20 strictly correlated electrons in a harmonic dot

In the continuous plane, 20 electrons have the angle-averaged density ρ of oscillator orbitals of unit length. By radial nodes and angular momentum, the occupations are 1 in (0, 0), 2 in (0, 1), 2 in (0, 2), 1 in (1, 0), 2 in (0, 3), 2 in (1, 1), 2 in (0, 4), 2 in (1, 2), 1 in (2, 0), 2 in (0, 5), 2 in (1, 3) and 1 in (2, 1). Pairs at distance d repel with w = 1/d. V is the least mean repulsion of any plan, a joint distribution of the 20 positions with density ρ.

Bounds on V and on integrals are rounded outwards (lower ones down, upper ones up), and percentages come from the printed numbers unless stated otherwise. The tangent's constant term is rounded down.

For a closed-form bound, project each position stereographically to a unit vector X in three dimensions, with r = 1.6 on the equator. Then 1/d = cc′/|X − X′| for c² = 3.2/(2.56 + r²). By its tangent in |X − X′|² near 1.45², 1/|X − X′| is at least 0.7064 + 0.328 X·X′. The pair sums are squares of Σc and ΣcX less self-terms, and a mean square is at least the squared mean. With ∫ρc ≥ 14.79, ∫ρc² ≤ 11.51 and |∫ρcX| ≥ 0.22, this gives V ≥ ½[0.7064(14.79² − 11.51) + 0.328(0.22² − 11.51)] ≥ 71.3.

Upper bounds. The mean number N(r) within r is 1, 2, … at r = 0.580, 0.826, 1.01, 1.17, 1.31, 1.44, 1.57, 1.69, 1.82, 1.94, 2.05, 2.16, 2.28, 2.39, 2.50, 2.62, 2.75, 2.91, 3.14. Cut ρ into 2000 thin annuli of equal weight, deal them into 100 equally likely configurations, optimize each one's angles and rotate it at random. Placing electrons at N(r) = t, 1 + t, 2 + t, … for 0 < t < 1 gives V ≤ 85.382, the zigzag t, 2 − t, 2 + t, 4 − t, 4 + t, … gives 85.305, and annealing the deal gives 85.234 (12 s).

Lower bounds. Suppose w ≥ g = u(r) + u(r′) + Σ_{l≤L} K_l(r, r′) cos lθ at all radii and mutual angles θ, where each kernel K_l is positive semidefinite. Summed over all pairs and self-pairs, its term is a sum of squared multipole moments, which average at least those of ρ (zero for l > 0). So V ≥ 19∫ρu + ½∬ρρK₀ − ½Σ∫ρK_l(r, r). A semidefinite program finds g in 20 radial splines, and interval arithmetic checks it everywhere, lowering it slightly where needed. Gaps to the best plan are relative to its repulsion:
L | unknowns | V ≥ | gap | time | g at r = r′ = 1.9
0 | 210 | 55.230 | 35% | 5 s | 0.263
1 | 420 | 71.898 | 16% | 10 s | 0.371 + 0.163 cos θ
2 | 630 | 78.815 | 7.5% | 12 s | 0.436 + 0.262 cos θ + 0.089 cos 2θ
3 | 840 | 82.100 | 3.7% | 14 s | 0.481 + 0.331 cos θ + 0.145 cos 2θ + 0.054 cos 3θ
4 | 1050 | 83.728 | 1.8% | 11 s | 0.513 + 0.382 cos θ + 0.188 cos 2θ + 0.089 cos 3θ + 0.032 cos 4θ
6 | 1470 | 84.933 | 0.35% | 18 s | 0.553 + 0.447 cos θ + 0.242 cos 2θ + 0.133 cos 3θ + 0.070 cos 4θ + 0.033 cos 5θ + 0.012 cos 6θ
8 | 1890 | 85.158 | 0.089% | 22 s | 0.570 + 0.475 cos θ + 0.267 cos 2θ + 0.155 cos 3θ + 0.088 cos 4θ + 0.047 cos 5θ + 0.023 cos 6θ + 0.009 cos 7θ + 0.003 cos 8θ
12 | 2730 | 85.170 | 0.075% | 37 s | 0.573 + 0.480 cos θ + 0.271 cos 2θ + 0.159 cos 3θ + 0.091 cos 4θ + 0.050 cos 5θ + 0.025 cos 6θ + 0.011 cos 7θ + 0.004 cos 8θ + 0.001 cos 9θ
Terms of g under 0.0005 in size are left out.

So 85.170 ≤ V ≤ 85.234. What follows is uncertified. In the best plan, multipole fluctuations account for 3% of the unrounded gap (l = 0), 3% (l = 1), 5% (l = 2), 4% (l = 3), 4% (l = 4) and 3% (l = 5). The rest is any other l, w − g on the plan's pairs, and discretization.

The bound's derivative approximates the Kantorovich potential v = δV/δρ; a trap −v would balance the repulsion. The last three columns are averages over the best plan, for an electron at r and for the count within r:
r | N(r) | ρ | v − v(3.6) | r² × outward force | distance to nearest neighbour | count's variance
0.26 | 0.20 | 0.95 | 6.29 | 0.02 | 1.0 | 0.2
0.45 | 0.60 | 0.94 | 6.20 | 0.12 | 1.0 | 0.2
0.96 | 2.69 | 0.92 | 5.71 | 1.22 | 1.1 | 0.3
1.3 | 4.90 | 0.90 | 5.17 | 3.01 | 1.1 | 0.7
1.6 | 7.24 | 0.80 | 4.58 | 5.53 | 1.1 | 0.4
1.8 | 8.87 | 0.73 | 4.13 | 7.67 | 1.1 | 0.8
2.1 | 11.42 | 0.67 | 3.38 | 11.60 | 1.2 | 0.6
2.3 | 13.22 | 0.63 | 2.85 | 14.18 | 1.2 | 0.9
2.5 | 15.00 | 0.55 | 2.32 | 16.19 | 1.2 | 0.4
2.8 | 17.31 | 0.37 | 1.57 | 18.49 | 1.4 | 0.5
3.3 | 19.42 | 0.10 | 0.516 | 20.27 | 1.6 | 0.3
3.6 | 19.83 | 0.033 | 0 | 20.61 | 1.8 | 0.1

How closely the rounded series for g follow w at r = r′ = 1.9 (rounded and not yet lowered, they can slightly exceed it):
θ | w | L = 1 | L = 2 | L = 4 | L = 12
15° | 2.016 | 0.528 | 0.766 | 1.124 | 1.437
30° | 1.017 | 0.512 | 0.707 | 0.922 | 0.999
45° | 0.688 | 0.486 | 0.621 | 0.688 | 0.686
60° | 0.526 | 0.453 | 0.523 | 0.505 | 0.526
75° | 0.432 | 0.413 | 0.427 | 0.402 | 0.432
90° | 0.372 | 0.371 | 0.347 | 0.357 | 0.372
105° | 0.332 | 0.329 | 0.291 | 0.330 | 0.332
120° | 0.304 | 0.290 | 0.261 | 0.301 | 0.305
150° | 0.272 | 0.230 | 0.254 | 0.260 | 0.273
180° | 0.263 | 0.208 | 0.263 | 0.262 | 0.263

Each program's dual is a relaxed pair distribution. In any plan 20 + 2⟨Σ_{i<j} cos lθ⟩ is a mean square, but these distributions need to keep it nonnegative only for l ≤ L:
l | L = 1 | L = 2 | L = 4 | L = 12 | plan
1 | 0.1 | 0.2 | 0.1 | 0.1 | 0.05
2 | −352 | 0.5 | 1.1 | 0.4 | 0.5
3 | 75 | −338 | 0.6 | 4 | 3
4 | 375 | 92 | 4 | 2.1 | 1.3
5 | −69 | 53 | −290 | 0.8 | 0.9
6 | −308 | 338 | 108 | 17 | 22